Raising a lower bound with cutting planes, one fixed square at a time: 5 electrons in 6 orbitals of CaN at 3.15 Å

CaN, with its nuclei 3.15 Å apart along z. We keep 5 electrons in 6 localized ROHF/def2-SVP orbitals of the doublet, and freeze the other 22. Filled in the mean field: 1 = px(N), 2 = σ(Ca–N). Half filled: 3 = s(Ca). Empty: 4 = py(N), 5 = py(Ca), 6 = px(Ca).

Let a_p and b_p remove an up and a down electron from orbital p, and E_pq = a_p†a_q + b_p†b_q. Then H = Σ h_pq E_pq + ½ Σ (pq|rs) (E_pq E_rs − δ_qr E_ps) is defined by these rounded integrals, with h_pq = h_qp and (pq|rs) = (qp|rs) = (rs|pq). Any others are set to zero. That can drop small repulsion integrals, apart from their mean field, which we add to h. With that and the rounding, this H is only a model of the active space. Energies are in millihartree.
h11 = −2035, h22 = −2099, h33 = −827, h44 = −2135, h55 = −775, h66 = −790, h16 = 122, h23 = 195, h45 = −18
(11|11) = 623, (11|22) = 517, (11|33) = 142, (11|44) = 605, (11|55) = 151, (11|66) = 161, (22|22) = 578, (22|33) = 162, (22|44) = 550, (22|55) = 176, (22|66) = 182, (33|33) = 242, (33|44) = 143, (33|55) = 220, (33|66) = 218, (44|44) = 731, (44|55) = 151, (44|66) = 158, (55|55) = 243, (55|66) = 212, (66|66) = 241
(12|12) = 43, (14|14) = 33, (16|16) = 9, (23|23) = 16, (24|24) = 43, (25|25) = 5, (26|26) = 5, (35|35) = 45, (36|36) = 44, (56|56) = 15
(11|16) = −55, (11|23) = −70, (11|45) = −2, (22|16) = −36, (22|23) = −73, (33|16) = 4, (33|23) = 12, (33|45) = −2, (44|16) = −54, (44|23) = −77, (44|45) = −3, (55|16) = 6, (55|23) = 11, (66|16) = 8, (66|23) = 10
(12|13) = −6, (12|36) = 5, (14|46) = −4, (16|23) = 9, (24|25) = 4, (24|34) = −6, (24|35) = 3, (25|35) = 11, (26|36) = 10, (34|35) = −2

E₀ is the lowest energy of this finite-basis H for 5 electrons with total spin 1/2. ⟨H⟩ is linear in the moments γ_pq = ⟨E_pq⟩ and Γ(pq|rs) = ⟨E_pq E_rs⟩ − δ_qr γ_ps, the spin-free one- and two-electron reduced density matrices (RDMs). As H is real, we can take the state to be real, with γ_pq = γ_qp and Γ(pq|rs) = Γ(rs|pq) = Γ(qp|sr). Minimizing ⟨H⟩ over all values of the moments that meet a chosen set of necessary conditions is a semidefinite program, and gives a lower bound (the variational 2-RDM method, or bootstrap).

Our operators are the excitations E_pq, the triplet excitations M_pq = √6 b_p†a_q, the singlet pairs S_pq = b_q a_p + b_p a_q, the triplet pairs T_pq = √6 a_q a_p, the hole pairs S† and T†, and c_p = √2 a_p and c†. The square roots only clear fractions. Averaging a state over all directions of its spin leaves γ and Γ unchanged, so we always do so, for trial states too. Then γ and Γ determine the averages of our operators' products, through ⟨a_p†a_q⟩ = γ_pq/2, ⟨a_p†b_r†b_s a_q⟩ = [2Γ(pq|rs) + Γ(ps|rq)]/6 and ⟨a_p†a_r†a_s a_q⟩ = [Γ(pq|rs) − Γ(ps|rq)]/6, and the same with a and b exchanged.

The N-representability conditions that we impose are:
- Sum rules, two for the number of electrons and one for the total spin: Σ γ_pp = 5, Σ_r Γ(pq|rr) = 4γ_pq and Σ Γ(pq|qp) = −4.
- The square O†O has ⟨O†O⟩ ≥ 0 for every real combination O of the operators in a chosen basis, so that their moment matrix ⟨A†B⟩ is positive semidefinite. It has a block for each type of operator, and the constant 1 counts as type E. Complete blocks give the P (S, T), Q (S†, T†) and G (E, M) conditions.

For a cubic operator O, the three-body terms cancel in the anticommutator {O†, O} = O†O + OO†, which we take as its square. So ⟨{O†, O}⟩ ≥ 0 is one more condition on the same moments (Erdahl). Cubic operators in the basis get blocks of their own, with entries ⟨{A†, B}⟩. The blocks Ec and Ma hold the products E_pq c_r (spin 1/2) and M_pq a_r (spin 3/2), and if complete they give the T2 condition. Sc and Ta hold S_pq c_r (spin 1/2) and T_pq a_r (spin 3/2), and give T1. Not all are independent, as S_pq c_r + S_qr c_p + S_rp c_q = 0.

This H is small enough to diagonalize, so we do that first. To make a trial state, we take the main kets of the exact lowest state, and optimize and round their amplitudes. This trial state, which we don't normalize, gives an upper bound. In its kets, pq creates the singlet pair a_p†b_q† + a_q†b_p†, pp creates a_p†b_p†, and a lone p creates a_p†.
ψ = 200|13 22 4⟩ + 100|14 22 3⟩ + 9|13 22 5⟩ − 7|22 35 1⟩ − 4|11 46 2⟩ − 2|11 24 6⟩ + 2|12 55 4⟩ + 2|12 66 4⟩ − 2|22 36 4⟩ − 2|24 55 1⟩ − 2|24 66 1⟩ + 2|26 33 4⟩ + |12 33 5⟩ − |13 55 4⟩ + |34 66 1⟩
Its energy is U ≈ −5406.917. The orbitals hold 1.00, 2.00, 1.00, 0.99, 0.01 and 0.00 electrons. By the gap we mean U minus the lower bound, and by a gain or loss a rise or fall of the lower bound. We also use E₀ to judge our progress and decide when to stop.

We start with every linear and quadratic operator in the basis. The bound is then −5413.70.

Instead of enlarging the basis, we now add cutting planes: single conditions ⟨{O†, O}⟩ ≥ 0, in which O has up to 6 terms with fixed coefficients. The most violated cut on a few operators is the lowest eigenvector of their moment matrix at the minimizer. We also try 1 − θ times that matrix plus θ times the trial state's, which favours an O that nearly annihilates ψ. The eigenvectors are scaled and rounded to integers.

If the square averages to −v at the minimizer and to s in ψ, then moving the minimizer a fraction v/(v + s) of the way to ψ satisfies the cut. So its gain has the ceiling gap × v/(v + s). At each step we search the cubic operators for small sets that give a violated cut, and shortlist up to ten by cheap estimates that use ψ. We make their cuts for θ = 0, 0.5, 0.8 and 0.95, and discard any that the minimizer satisfies. We try the rest by solving again, and keep the best. Those that we show or work through are picked afterwards: the winner, and a random sample that favours cuts from the same set. Choices are made before rounding, and ties or very near ties are broken arbitrarily. Gains, losses and computed bounds follow from the rounded gaps, so a very small gain or loss shows as zero. Moments, matrix entries, weights and other diagnostics are each rounded from unrounded values, so they can disagree in the last digits, or show as zero when small. Numbers are computed in floating point unless they are called proved. Proved bounds are rounded outwards, and the windows between them come from the printed numbers. By the minimizer we mean the optimal moments, taken near their analytic centre if they aren't unique.

The dual solution is a certificate: it writes ⟨H⟩ as the bound plus nonnegative terms, such as weighted squares. A term's slack is its value in ψ, so the slacks add up to the gap and show where the bound, or ψ, falls short. In a tight certificate, an operator's square can therefore have a large weight only if the operator nearly annihilates ψ. A certificate's split into squares isn't unique, so squares that we quote in different places can come from different splits.

Step 1. The gap is 6.78. We try 10 cuts, and show 4.
Terms with most slack, taking at most one from each block: the square of E33 + 0.93 E55 + 0.91 E66 − 1.5 + … with weight 202 has 3.3; the square of M23 + 0.27 M33 + 0.27 M55 + 0.23 M16 + … with weight 11 has 1.0.
The minimizer has γ33 = 1.05 (1.00 in ψ) and γ23 = 0.04 (0.00 in ψ; coefficient 390 in ⟨H⟩, counting every term with this moment). For A = S33c6 and B = S23c6,
⟨{A†, A}⟩ = 8 − 8γ33 − 4γ66 + 4Γ(33|33) + 4Γ(33|66) = −0.054
⟨{A†, B}⟩ = −4γ23 + 4Γ(23|33) + 2Γ(23|66) = −0.077, ⟨{B†, B}⟩ = 4 − 2γ22 − 2γ33 − 2γ66 + 2Γ(22|33) + Γ(22|66) + 2Γ(23|32) + Γ(33|66) = 0.135
In ψ, these entries are 0.005; 0.0007, 0.002.
θ | O | ⟨{O†, O}⟩ | in ψ | ceiling | gain
0 | 2A + B | −0.39 | 0.025 | 6.4 | 0.49
0.95 | 6 E23c3 + 4 E33c3 + E13c1 + E23c2 + E43c4 | −2.5 | 0.08 | 6.6 | 0.41
0.5 | 8 S33c6 + 3 S23c6 + S23c1 | −7.4 | 1.0 | 6.0 | 0.55
0.8 | 2 S33c5 + S23c5 | −0.60 | 0.032 | 6.4 | 0.79
We keep the square of 2 S33c5 + S23c5. Since S23c5 takes an electron from the nearly empty py(Ca), and its adjoint puts an electron into the nearly full σ(Ca–N), both nearly annihilate ψ, and its square averages to only 0.0081 there.

Step 2. The gap is 5.99. We try 13 cuts, and show 7.
Slack in each block or other part of the certificate, leaving out any that rounds to zero: E 3.5, M 1.5, S 0.4, S† 0.3, T 0.2, cuts 0.1.
The minimizer has γ33 = 1.05 (1.00 in ψ) and γ66 = 0.05 (0.00 in ψ). For A = S33c6 and B = S23c1,
⟨{A†, A}⟩ = 8 − 8γ33 − 4γ66 + 4Γ(33|33) + 4Γ(33|66) = −0.113
⟨{A†, B}⟩ = 2Γ(16|23) = −0.155, ⟨{B†, B}⟩ = 4 − 2γ11 − 2γ22 − 2γ33 + Γ(11|22) + Γ(11|33) + 2Γ(22|33) + 2Γ(23|32) = 1.07
In ψ, these entries are 0.0053; −0.02, 1.00.
θ | O | ⟨{O†, O}⟩ | in ψ | ceiling | gain
0 | 5A + B | −3.3 | 0.93 | 4.7 | 0.32
0.5 | 8A + B | −8.6 | 1.0 | 5.4 | 0.38
0.8 | 12A + B | −19 | 1.3 | 5.6 | 0.38
0.95 | 20A + B | −50 | 2.3 | 5.7 | 0.37
0.8 | 5 E23c3 + 4 E33c3 + E13c1 + E23c2 + E43c4 + E66c3 | −1.8 | 0.06 | 5.8 | 0.34
0.8 | 12 S11c2 + S16c3 | −18 | 0.8 | 5.7 | 0.38
0 | 2 S33c6 + S23c6 | −0.68 | 0.025 | 5.8 | 0.70
We keep the square of 2 S33c6 + S23c6. Since S23c6 takes an electron from the nearly empty px(Ca), and its adjoint puts an electron into the nearly full σ(Ca–N), both nearly annihilate ψ, and its square averages to only 0.0015 there.

Step 3. The gap is 5.29. We try 21 cuts, and show 7.
The minimizer has Γ(11|22) = 1.88 (2.00 in ψ). For A = S11c2 and B = S16c3,
⟨{A†, A}⟩ = 8 − 8γ11 − 4γ22 + 4Γ(11|11) + 4Γ(11|22) = −0.067
⟨{A†, B}⟩ = 2Γ(16|23) = −0.156, ⟨{B†, B}⟩ = 4 − 2γ11 − 2γ33 − 2γ66 + Γ(11|33) + 2Γ(11|66) + 2Γ(16|61) + Γ(33|66) = 0.99
In ψ, these entries are 0.0021; −0.0198, 1.00.
θ | O | ⟨{O†, O}⟩ | in ψ | ceiling | gain
0 | 5A + B | −2.2 | 0.85 | 3.8 | 0.22
0.5 | 8A + B | −5.8 | 0.82 | 4.6 | 0.24
0.8 | 13A + B | −14 | 0.8 | 5.0 | 0.22
0.95 | 23A + B | −42 | 1.2 | 5.1 | 0.19
0 | 13 E23c3 + 11 E33c3 + 3 E13c1 + 3 E23c2 + 3 E43c4 | −7.5 | 1.5 | 4.4 | 0.13
0.95 | 4 E23c3 + 4 E33c3 + E13c1 + E23c2 + E43c4 + E66c3 | −0.91 | 0.052 | 5.0 | 0.16
0 | 4 M33a4 + 2 M11a4 − 2 M32a5 + M23a4 + M32a4 | −3.3 | 1.0 | 4.1 | 0.22
We keep the square of 8 S11c2 + S16c3.

Step 4. The gap is 5.05. We try 20 cuts, and show 7.
Terms with most slack: the square of E33 + 0.95 E66 + 0.93 E55 − 1.51 + … with weight 181 has 2.1; the square of M23 + 0.25 M33 + 0.22 M55 + 0.17 M44 + … with weight 13 has 1.0.
The minimizer has γ44 = 0.968 (0.994 in ψ) and Γ(44|66) = 0.05 (0.00 in ψ). For A = E41c6, B = E43c3 and C = E42c3,
⟨{A†, A}⟩ = 2γ44 + Γ(11|66) + 2Γ(14|41) − Γ(44|66) = −0.015
⟨{A†, B}⟩ = Γ(13|63) = 0.026, ⟨{B†, B}⟩ = γ44 + Γ(33|33) − Γ(33|44) = 0.07
⟨{A†, C}⟩ = Γ(12|63) = −0.08, ⟨{B†, C}⟩ = Γ(23|33) + Γ(24|43) = 0.07, ⟨{C†, C}⟩ = 2γ44 + Γ(22|33) + 2Γ(24|42) − Γ(33|44) = 1.07
In ψ, these entries are 0.0007; −0.0002, 0.0014; −0.02, 0.00, 1.01.
θ | O | ⟨{O†, O}⟩ | in ψ | ceiling | gain
0 | 8A − 3B + C | −2.2 | 0.76 | 3.8 | 0.10
0.5 | 12A − 4B + C | −4.9 | 0.67 | 4.4 | 0.10
0.8 | 19A − 5B + C | −11 | 0.6 | 4.8 | 0.09
0.95 | 30A − 6B + C | −25 | 0.6 | 4.9 | 0.08
0 | 4 M33a4 + 2 M11a4 − 2 M32a5 + M23a4 + M32a4 | −2.9 | 1.0 | 3.8 | 0.18
0.8 | 6 M33a4 + 3 M11a4 − 3 M32a5 + M32a4 | −4.3 | 0.68 | 4.4 | 0.10
0.5 | 6 M31a3 + 3 M41a4 + M21a2 + M21a3 + M31a2 | −5.1 | 1.2 | 4.1 | 0.11
We keep the square of 4 M33a4 + 2 M11a4 − 2 M32a5 + M23a4 + M32a4. To see why M33a4 and M11a4 go together, note that M33a4|13 22 4⟩ = −M11a4|13 22 4⟩ and M33a4|14 22 3⟩ = M11a4|13 22 4⟩. In ψ, |13 22 4⟩ and |14 22 3⟩ have amplitudes 200 and 100, so they cancel in M33a4 + 0.5 M11a4. Its square averages to 0.011 in ψ, against 1.0 for M33a4 alone.

Step 5. The gap is 4.87. We try 21 cuts, and show 5.
The minimizer has Γ(22|44) = 1.84 (1.99 in ψ) and Γ(11|22) = 1.92 (2.00 in ψ). For A = S14c2 and B = S26c4,
⟨{A†, A}⟩ = 4 − 2γ11 − 2γ22 − 2γ44 + Γ(11|22) + 2Γ(11|44) + 2Γ(14|41) + Γ(22|44) = −0.036
⟨{A†, B}⟩ = γ16 − Γ(12|26) − Γ(14|46) − Γ(16|22) − Γ(16|44) = −0.026, ⟨{B†, B}⟩ = 4 − 2γ22 − 2γ44 − 2γ66 + Γ(22|44) + 2Γ(22|66) + 2Γ(26|62) + Γ(44|66) = 0.06
In ψ, these entries are 0.0006; −0.0004, 0.003.
θ | O | ⟨{O†, O}⟩ | in ψ | ceiling | gain
0 | 3A + B | −0.42 | 0.006 | 4.8 | 0.49
0.8 | 7 M32a5 + 7 M54a5 − 6 M33a4 − 3 M11a4 − M32a4 | −3.1 | 0.82 | 3.9 | 0.10
0.95 | 7 M64a6 − 2 M33a4 − M11a4 + M32a5 + M54a5 | −1.7 | 0.08 | 4.7 | 0.07
0 | 8 M54a5 − M44a5 | −1.6 | 0.40 | 3.9 | 0.07
0.95 | 2 S11c6 − 2 S33c6 − S23c6 | −0.49 | 0.020 | 4.7 | 0.05
We keep the square of 3 S14c2 + S26c4.

Step 6. The gap is 4.38. We try 19 cuts, and show 8.
The minimizer has Γ(45|54) = 0.025 (0.000 in ψ; coefficient 0 in ⟨H⟩) and Γ(55|55) = 0.011 (0.001 in ψ). For A = M54a5 and B = M44a5,
⟨{A†, A}⟩ = 3γ55 − Γ(44|55) − 2Γ(45|54) − 3Γ(55|55) = 0.0057
⟨{A†, B}⟩ = 3γ45 − 3Γ(44|45) − 3Γ(45|55) = 0.30, ⟨{B†, B}⟩ = 3γ44 − 3Γ(44|44) − Γ(44|55) − 2Γ(45|54) = 2.83
In ψ, these entries are 0.01925; 0.2381, 2.98.
θ | O | ⟨{O†, O}⟩ | in ψ | ceiling | gain
0 | 8A − B | −1.6 | 0.40 | 3.5 | 0.09
0.5 | 10A − B | −2.6 | 0.14 | 4.2 | 0.09
0.8 | 11A − B | −3.1 | 0.07 | 4.3 | 0.09
0.95 | 12A − B | −3.5 | 0.04 | 4.3 | 0.09
0.8 | 6 M32a5 − 6 M33a4 + 6 M54a5 − 3 M11a4 − M32a4 | −2.6 | 0.68 | 3.5 | 0.09
0 | 6 M33a4 − 6 M54a5 − 6 M64a6 − 5 M32a5 + 3 M11a4 + 2 M32a4 | −5.9 | 1.8 | 3.4 | 0.29
0 | 7 M31a3 + 6 M61a6 + 4 M21a2 + 3 M21a3 + 3 M41a4 + 2 M31a2 | −5.5 | 7.8 | 1.81 | 0.05
0.5 | 9 M61a6 + 4 M31a3 + 2 M21a2 + 2 M41a4 + M21a3 | −2.9 | 0.67 | 3.6 | 0.08
We keep the square of 6 M33a4 − 6 M54a5 − 6 M64a6 − 5 M32a5 + 3 M11a4 + 2 M32a4.

Step 7. The gap is 4.09. We try 15 cuts, and show 8.
The minimizer has γ33 = 1.021 (0.999 in ψ) and γ55 = 0.036 (0.007 in ψ). For A = S33c5, B = S11c5 and C = S23c4,
⟨{A†, A}⟩ = 8 − 8γ33 − 4γ55 + 4Γ(33|33) + 4Γ(33|55) = 0.009
⟨{A†, B}⟩ = 4Γ(13|13) = 0.0938, ⟨{B†, B}⟩ = 8 − 8γ11 − 4γ55 + 4Γ(11|11) + 4Γ(11|55) = 0.1404
⟨{A†, C}⟩ = 2Γ(23|45) = −0.103, ⟨{B†, C}⟩ = 0, ⟨{C†, C}⟩ = 4 − 2γ22 − 2γ33 − 2γ44 + 2Γ(22|33) + Γ(22|44) + 2Γ(23|32) + Γ(33|44) = 0.99
In ψ, these entries are 0.0065; 0.0016, 0.0021; −0.01, 0, 0.99.
θ | O | ⟨{O†, O}⟩ | in ψ | ceiling | gain
0 | 7A − 3B + C | −2.7 | 1.1 | 2.91 | 0.04
0.5 | 11A − 6B + C | −7.5 | 1.4 | 3.4 | 0.04
0.8 | 5A − 3B | −1.3 | 0.13 | 3.7 | 0.03
0.95 | B − A | −0.038 | 0.0054 | 3.6 | 0.01
0.95 | 5 E31c1 − 4 E33c3 − 3 E23c3 + E11c3 − E13c1 − E43c4 | −1.1 | 0.06 | 3.9 | 0.05
0.8 | 2 S33c5 − S11c5 | −0.20 | 0.022 | 3.7 | 0.04
0 | 5 S11c6 − 4 S33c6 + 2 S33c1 + S12c3 | −4.1 | 0.86 | 3.4 | 0.06
0.95 | 5 S44c2 − S44c3 | −2.6 | 0.01 | 4.1 | 0.37
We keep the square of 5 S44c2 − S44c3.

Step 8. The gap is 3.72. We try 8 cuts, and show 3.
Terms with most slack: the square of E33 + 0.98 E66 + 0.93 E55 − 1.71 + … with weight 188 has 1.3; the square of M23 + 0.16 M22 + 0.15 M33 + 0.1 M11 + … with weight 18 has 0.5.
The minimizer has Γ(11|22) = 1.91 (2.00 in ψ). For A = S11c2, B = S12c6 and C = S16c2,
⟨{A†, A}⟩ = 8 − 8γ11 − 4γ22 + 4Γ(11|11) + 4Γ(11|22) = 0.015
⟨{A†, B}⟩ = 2γ16 − 2Γ(11|16) + 2Γ(12|26) = −0.04, ⟨{B†, B}⟩ = 4 − 2γ11 − 2γ22 − 2γ66 + 2Γ(11|22) + Γ(11|66) + 2Γ(12|21) + Γ(22|66) = 0.00
⟨{A†, C}⟩ = −4γ16 + 4Γ(11|16) + 2Γ(16|22) = 0.093, ⟨{B†, C}⟩ = −2 + γ11 + γ22 + γ66 − Γ(11|22) − Γ(11|66) − Γ(12|21) − Γ(16|61) + Γ(26|62) = −0.01, ⟨{C†, C}⟩ = 4 − 2γ11 − 2γ22 − 2γ66 + Γ(11|22) + 2Γ(11|66) + 2Γ(16|61) + Γ(22|66) = 0.06
In ψ, these entries are 0.0021; 0.0012, 0.003; −0.0004, −0.001, 0.001.
θ | O | ⟨{O†, O}⟩ | in ψ | ceiling | gain
0 | 2A + B − C | −0.39 | 0.021 | 3.5 | 0.16
0.95 | A − C | −0.11 | 0.004 | 3.6 | 0.14
0.5 | 14 S44c2 + S45c3 | −3.9 | 0.75 | 3.1 | 0.09
We keep the square of 2 S11c2 + S12c6 − S16c2.

Step 9. The gap is 3.56. We try 20 cuts, and show 5.
Slack by part: E 1.58, M 0.96, S 0.26, S† 0.14, T 0.29, cuts 0.33.
The minimizer has Γ(22|44) = 1.91 (1.99 in ψ). For A = S44c2 and B = S11c2,
⟨{A†, A}⟩ = 8 − 4γ22 − 8γ44 + 4Γ(22|44) + 4Γ(44|44) = −0.011
⟨{A†, B}⟩ = 4Γ(14|14) = −0.024, ⟨{B†, B}⟩ = 8 − 8γ11 − 4γ22 + 4Γ(11|11) + 4Γ(11|22) = 0.01
In ψ, these entries are 0.00013; 0, 0.002.
θ | O | ⟨{O†, O}⟩ | in ψ | ceiling | gain
0 | 2A + B | −0.13 | 0.003 | 3.5 | 0.07
0.5 | 10 S11c2 − 3 S11c3 − 3 S33c2 + S16c3 − S36c1 | −6.0 | 1.1 | 3.0 | 0.03
0.95 | 25 S33c6 − 17 S11c6 − S12c3 + S23c1 | −40 | 3.0 | 3.3 | 0.01
0.95 | 2 S33c6 − S11c6 | −0.22 | 0.017 | 3.3 | 0.02
0 | 9 S44c2 + S45c3 | −1.5 | 0.83 | 2.29 | 0.04
We keep the square of 2 S44c2 + S11c2.

Step 10. The gap is 3.49. We try 15 cuts, and show 4.
The minimizer has γ33 = 1.017 (0.999 in ψ) and γ55 = 0.032 (0.007 in ψ). For A = S33c5 and B = S11c5,
⟨{A†, A}⟩ = 8 − 8γ33 − 4γ55 + 4Γ(33|33) + 4Γ(33|55) = 0.007
⟨{A†, B}⟩ = 4Γ(13|13) = 0.1186, ⟨{B†, B}⟩ = 8 − 8γ11 − 4γ55 + 4Γ(11|11) + 4Γ(11|55) = 0.223
In ψ, these entries are 0.0065; 0.0016, 0.002.
θ | O | ⟨{O†, O}⟩ | in ψ | ceiling | gain
0 | 2A − B | −0.22 | 0.022 | 3.2 | 0.02
0.5 | 4 E23c3 + 4 E33c3 − 3 E31c1 − E11c3 + E13c1 + E43c4 | −1.0 | 0.06 | 3.3 | 0.05
0.8 | 14 S33c6 − 8 S11c6 − S12c3 + S23c1 | −16 | 1.5 | 3.2 | 0.03
0.5 | 2 S33c6 − S11c6 | −0.25 | 0.017 | 3.3 | 0.03
We keep the square of 4 E23c3 + 4 E33c3 − 3 E31c1 − E11c3 + E13c1 + E43c4. Note that (E33c3)†|13 22 4⟩ = −0.5 (E13c1)†|13 22 4⟩. So this ket of ψ is annihilated by the adjoint of E33c3 + 0.5 E13c1. Its square averages to 0.50 in ψ, against 1.0 for E33c3 alone.

Step 11. The gap is 3.44. We try 22 cuts, and show 8.
The minimizer has Γ(22|44) = 1.91 (1.99 in ψ). For A = S44c2, B = S33c2 and C = S45c3,
⟨{A†, A}⟩ = 8 − 4γ22 − 8γ44 + 4Γ(22|44) + 4Γ(44|44) = −0.0054
⟨{A†, B}⟩ = 4Γ(34|34) = 0.059, ⟨{B†, B}⟩ = 8 − 4γ22 − 8γ33 + 4Γ(22|33) + 4Γ(33|33) = 0.28
⟨{A†, C}⟩ = 2Γ(23|45) = −0.09, ⟨{B†, C}⟩ = −2Γ(24|35) − 2Γ(25|34) = 0.05, ⟨{C†, C}⟩ = 4 − 2γ33 − 2γ44 − 2γ55 + Γ(33|44) + Γ(33|55) + 2Γ(44|55) + 2Γ(45|54) = 1.03
In ψ, these entries are 0.0001323; 0, 0.00542; −0.00992, −0.0031, 1.00.
θ | O | ⟨{O†, O}⟩ | in ψ | ceiling | gain
0 | 8A − 2B + C | −1.7 | 0.88 | 2.27 | 0.02
0.5 | 13A − 3B + C | −4.6 | 0.83 | 2.91 | 0.03
0.8 | 24A − 5B + C | −14 | 0.8 | 3.3 | 0.02
0.95 | 40A − 6B + C | −34 | 0.7 | 3.4 | 0.03
0.95 | 25 S33c5 − 24 S44c5 + 2 S55c4 + S23c4 − S24c3 | −9.4 | 4.7 | 2.29 | 0.00
0 | 3 S24c5 − 2 S25c4 | −0.18 | 0.045 | 2.75 | 0.02
0.95 | 3 S24c5 + 2 S45c2 | −0.014 | 0.014 | 1.72 | 0.00
0.8 | 23 S44c2 − 4 S33c2 − S35c4 + S45c3 | −14 | 0.8 | 3.3 | 0.04
We keep the square of 23 S44c2 − 4 S33c2 − S35c4 + S45c3.

Steps 12 to 16, showing only what we keep:
step | gap | θ | O | ⟨{O†, O}⟩ | in ψ | ceiling | gain
12 | 3.40 | 0 | 7 S11c2 + 5 S44c2 − 4 S16c2 + S16c3 | −2.4 | 0.87 | 2.50 | 0.07
13 | 3.33 | 0.5 | 35 S33c6 + 19 S23c6 + 3 S23c1 − S12c3 + S66c1 | −18 | 14 | 1.87 | 0.08
14 | 3.25 | 0 | 21 E23c3 + 17 E33c3 + 5 E13c1 + 5 E23c2 + 5 E55c3 + 4 E43c4 | −8.9 | 5.4 | 2.02 | 0.06
15 | 3.19 | 0.95 | 3 S44c2 + S25c4 | −0.15 | 0.003 | 3.1 | 0.03
16 | 3.16 | 0 | 4 S33c5 + 3 S23c5 − S11c5 − S44c5 | −0.63 | 0.18 | 2.46 | 0.03

With 16 cuts, the bound is −5410.05 and the gap is 3.13. We stop here to keep the program small. These are the cuts' weights in the final certificate, and what each is now worth:
step | gain when added | weight now | loss if removed now
1 | 0.79 | 0.95 | 0.22
2 | 0.70 | 0 | 0.00
3 | 0.24 | 0.058 | 0.18
4 | 0.18 | 0 | 0.00
5 | 0.49 | 1.5 | 0.23
6 | 0.29 | 0.047 | 0.09
7 | 0.37 | 0.19 | 0.08
8 | 0.16 | 0.26 | 0.00
9 | 0.07 | 0.60 | 0.03
10 | 0.05 | 0.009 | 0.00
11 | 0.04 | 0 | 0.00
12 | 0.07 | 0.051 | 0.07
13 | 0.08 | 0.0046 | 0.07
14 | 0.06 | 0.018 | 0.10
15 | 0.03 | 0.42 | 0.05
16 | 0.03 | 0.10 | 0.03
Putting the cuts' terms into the basis instead (36 more operators), so that the solver can choose the coefficients, leaves a gap of 2.784.

For comparison, we can always take the most violated cut that we find, with θ = 0. To offset the factors √6, we divide the violations in blocks Ma and Ta by 1.5 before comparing them. That gives these cuts and gaps: 3 S33c5 + S23c5 → 6.10; 2 S33c6 + S23c6 → 5.34; 6 M31a3 + 3 M41a4 + 2 M21a2 + 2 M21a3 + 2 M31a2 → 5.15; 5 S11c2 − 2 S11c3 + S16c3 → 4.89; 2 S44c2 − S44c3 → 4.36; 4 S33c6 − 3 S11c6 − S12c3 + S23c1 → 4.29; 2 S44c2 + S11c2 → 4.16; 3 S11c2 − 2 S16c2 → 4.00; 10 S33c5 − 6 S44c5 + 4 S23c5 + 2 S23c4 − 2 S24c3 + S55c4 → 3.95; 2 S44c2 − S11c2 → 3.92. After as many cuts, the search above had 3.44.

Completing every cubic block would leave a gap of 1.366.

The sum-of-squares certificate for the conditions that we chose, rounded to rational numbers and verified in exact arithmetic, proves E₀ ≥ −5410.05.

With the trial state, we have proved −5410.05 ≤ E₀ ≤ −5406.91, a window of 3.14. Our earlier diagonalization gave E₀ ≈ −5407.06, so the lower bound is off by 2.99 and the upper by 0.15.